The lowest σ level of ON¹⁴⁺ at R = 0.11, by local energies

In atomic units and in the 3D continuum, one electron has h = −∇²/2 − 8/r₁ − 7/r₂, with the two centres fixed 0.11 apart. Bound its lowest energy E.

Final and intermediate bounds are rounded outwards (lower ones down, upper ones up), with their coefficients and those of P rounded in the safe direction. Gaps come from the printed bounds.

1. The united atom. Giving the centres 8/15 and 7/15 of the kinetic energy makes h an average of two atoms of charge 15: E ≥ −15²/2 = −112.5.

2. Separation. Put ξ = (r₁ + r₂)/0.11, η = (r₂ − r₁)/0.11, x = (1 − η)/2 and ψ = (ξ + c)^σ·e^(βη − pξ)P(x), with σ = 1.65/(2p) − 1. Then hψ/ψ + 2p²/0.11² = (GP/P − f)/(2r₁r₂), where y = 1/(ξ + c),
f = σ[2pc + σ + 1 − 2(p(c² − 1) + cσ)y + (σ − 1)(c² − 1)y²] and GP = x(1 − x)(4(p² − β²)P + 4βP′ − P″) + (1 − 2x)((2β − 0.11)P − P′).
By Barta's inequality, P > 0 and GP ≥ P·max f prove that h is at least −2p²/R², with R the distance between the centres. P comes from the power series, and a polynomial is nonnegative on [0, 1] if its coefficients' running sums are.
At p = 0.738, σ = 1.65/1.476 − 1 ≈ 0.11789, and c = 0.94 gives f ≤ 0.2954 − 0.0058y + 0.0122y² ≤ 0.2957 for 0 < y ≤ 1/1.94.
With β = 0.1, P = 1 − 0.206x + 0.376x² has GP − 0.2957P = 0.0003 + 0.0025502x + 0.019814144x² + 0.876171232x³ − 0.804104576x⁴, with running sums 0.0003, 0.0028502, 0.022664344, 0.898835576, 0.094731.
So E ≥ −2·0.738²/0.11² ≥ −90.024.
At p = 0.7253, σ = 1.65/1.4506 − 1 ≈ 0.13746, and c = 0.93 gives f ≤ 0.34180 − 0.00820y + 0.01602y² ≤ 0.34186 for 0 < y ≤ 1/1.93.
With β = 0.1, P = 1 − 0.2519x + 0.3357x² − 0.0267x³ + 0.0336x⁴ has GP − 0.34186P = 0.00004 + 0.000323894x + 0.000390091316x² + 0.000646297536x³ + 0.006062797536x⁴ + 0.064665693708x⁵ − 0.069358476096x⁶, with running sums 0.00004, 0.000363894, 0.000753985316, 0.001400282852, 0.007463080388, 0.072128774096, 0.002770298.
So E ≥ −2·0.7253²/0.11² ≥ −86.953.

3. A trial state. Take e^(−0.68ξ)Y with Y = 1 + 0.06η + 0.09η². The volume element is (ξ² − η²)dξ dη. So for charges Z₁ and Z₂ and a decay rate w in ξ, ⟨h⟩ = 2⟨w²(ξ² − 1) + (1 − η²)Y′²/Y² − R(Z₁ + Z₂)ξ − R(Z₁ − Z₂)η⟩/(R²⟨ξ² − η²⟩), with separate averages over ξ and η. The weight e^(−1.36ξ) on ξ > 1 gives ⟨ξ⟩ = 59/34 and ⟨ξ²⟩ = 2053/578. Also
Y² = 1 + 0.12η + 0.1836η² + 0.0108η³ + 0.0081η⁴ and (1 − η²)Y′² = 0.0036 + 0.0216η + 0.0288η² − 0.0216η³ − 0.0324η⁴.
The weight Y² has mean 1.06282 on |η| < 1, and gives ⟨η⟩ = 2108/53141, ⟨η²⟩ ≈ 0.349269 and ⟨(1 − η²)Y′²/Y²⟩ = 336/53141. So
⟨h⟩ ≈ 2(0.68²·2.5519 + 0.00632280 − 1.65·1.73529 − 0.11·0.0396681)/(0.11²(3.55190 − 0.349269)), and ⟨h⟩ ≤ −86.771.

Result: −86.953 ≤ E ≤ −86.771. Relative to the trial state's total binding, 86.771, the gaps are 29.7% (united atom), 3.7% (P of degree 2) and 0.21% (P of degree 4). Numerical separation gives −86.791 (uncertified), 0.162 above the lower bound and 0.02 below the upper. At p = 0.7253, the best functions of ξ and η would have max f ≈ 0.341175 and min GP/P ≈ 0.344272 (uncertified), where the proof has 0.34186 for both.
With the centres' own energy 56/0.11, the total lies between 422.137 and 422.320, at least 454.137 above the separated limit −32.

Second case. One electron has h = −∇²/2 − 8/r₁ − 7/r₂, with the two centres fixed 0.18 apart.

1. The united atom. As in the last case.

2. Separation. Put ξ = (r₁ + r₂)/0.18, η = (r₂ − r₁)/0.18, x = (1 − η)/2 and ψ = (ξ + c)^σ·e^(βη − pξ)P(x), with σ = 2.7/(2p) − 1. Then hψ/ψ + 2p²/0.18² = (GP/P − f)/(2r₁r₂), where y = 1/(ξ + c),
f = σ[2pc + σ + 1 − 2(p(c² − 1) + cσ)y + (σ − 1)(c² − 1)y²] and GP = x(1 − x)(4(p² − β²)P + 4βP′ − P″) + (1 − 2x)((2β − 0.18)P − P′).
At p = 1.15, σ = 2.7/2.3 − 1 ≈ 0.17391, and c = 0.9 gives f ≤ 0.565 + 0.022y + 0.028y² ≤ 0.585 for 0 < y ≤ 1/1.9.
With β = 0.2, P = 1 − 0.37x + 0.94x² has GP − 0.585P = 0.005 + 0.02905x + 0.2316x² + 4.8027x³ − 4.8222x⁴, with running sums 0.005, 0.03405, 0.26565, 5.06835, 0.24615.
So E ≥ −2·1.15²/0.18² = −13225/162 ≥ −81.636.
At p = 1.096, σ = 2.7/2.192 − 1 ≈ 0.23175, and c = 0.91 gives f ≤ 0.7478 − 0.0104y + 0.0307y² ≤ 0.7508 for 0 < y ≤ 1/1.91.
With β = 0.2, P = 1 − 0.531x + 0.75x² − 0.128x³ + 0.165x⁴ has GP − 0.7508P = 0.0002 − 0.0000812x + 0.001053216x² + 0.004813184x³ + 0.025747408x⁴ + 0.760345152x⁵ − 0.76640256x⁶, with running sums 0.0002, 0.0001188, 0.001172016, 0.0059852, 0.031732608, 0.79207776, 0.0256752.
So E ≥ −2·1.096²/0.18² ≥ −74.150.
At p = 1.0918, σ = 2.7/2.1836 − 1 ≈ 0.23649, and c = 0.9126 gives f ≤ 0.76369 − 0.01575y + 0.03019y² ≤ 0.76371 for 0 < y ≤ 1/1.9126.
With β = 0.2, P = 1 − 0.5438x + 0.7353x² − 0.1391x³ + 0.1542x⁴ − 0.0057x⁵ + 0.0167x⁶ has GP − 0.76371P = 0.00009 − 0.000061542x + 0.000703424552x² − 0.000389768264x³ + 0.001813443376x⁴ − 0.001630495032x⁵ + 0.060951420296x⁶ + 0.015713640704x⁷ − 0.076955419632x⁸, with running sums 0.00009, 0.000028458, 0.000731882552, 0.000342114288, 0.002155557664, 0.000525062632, 0.061476482928, 0.077190123632, 0.000234704.
So E ≥ −2·1.0918²/0.18² ≥ −73.582.

3. A trial state. Take e^(−ξ)Y with Y = 1 + 0.1η + 0.2η². The weight e^(−2ξ) on ξ > 1 gives ⟨ξ⟩ = 3/2 and ⟨ξ²⟩ = 5/2. Also
Y² = 1 + 0.2η + 0.41η² + 0.04η³ + 0.04η⁴ and (1 − η²)Y′² = 0.01 + 0.08η + 0.15η² − 0.08η³ − 0.16η⁴.
The weight Y² has mean 1717/1500 on |η| < 1, and gives ⟨η⟩ = 112/1717, ⟨η²⟩ = 4421/12019 and ⟨(1 − η²)Y′²/Y²⟩ = 42/1717. So
⟨h⟩ ≈ 2(1²·1.5 + 0.0244613 − 2.7·1.5 − 0.18·0.0652301)/(0.18²(2.5 − 0.367834)), and ⟨h⟩ ≤ −73.456.

Result: −73.582 ≤ E ≤ −73.456. Relative to the trial state's total binding, 73.456, the gaps are 53.2% (united atom), 11.1% (P of degree 2), 0.94% (P of degree 4) and 0.17% (P of degree 6). Numerical separation gives −73.489 (uncertified). At p = 1.0918, the best functions of ξ and η would have max f ≈ 0.762624 and min GP/P ≈ 0.765811 (uncertified), where the proof has 0.76371 for both.
With the centres' own energy 56/0.18, the total lies between 237.529 and 237.656, at least 269.529 above the separated limit −32.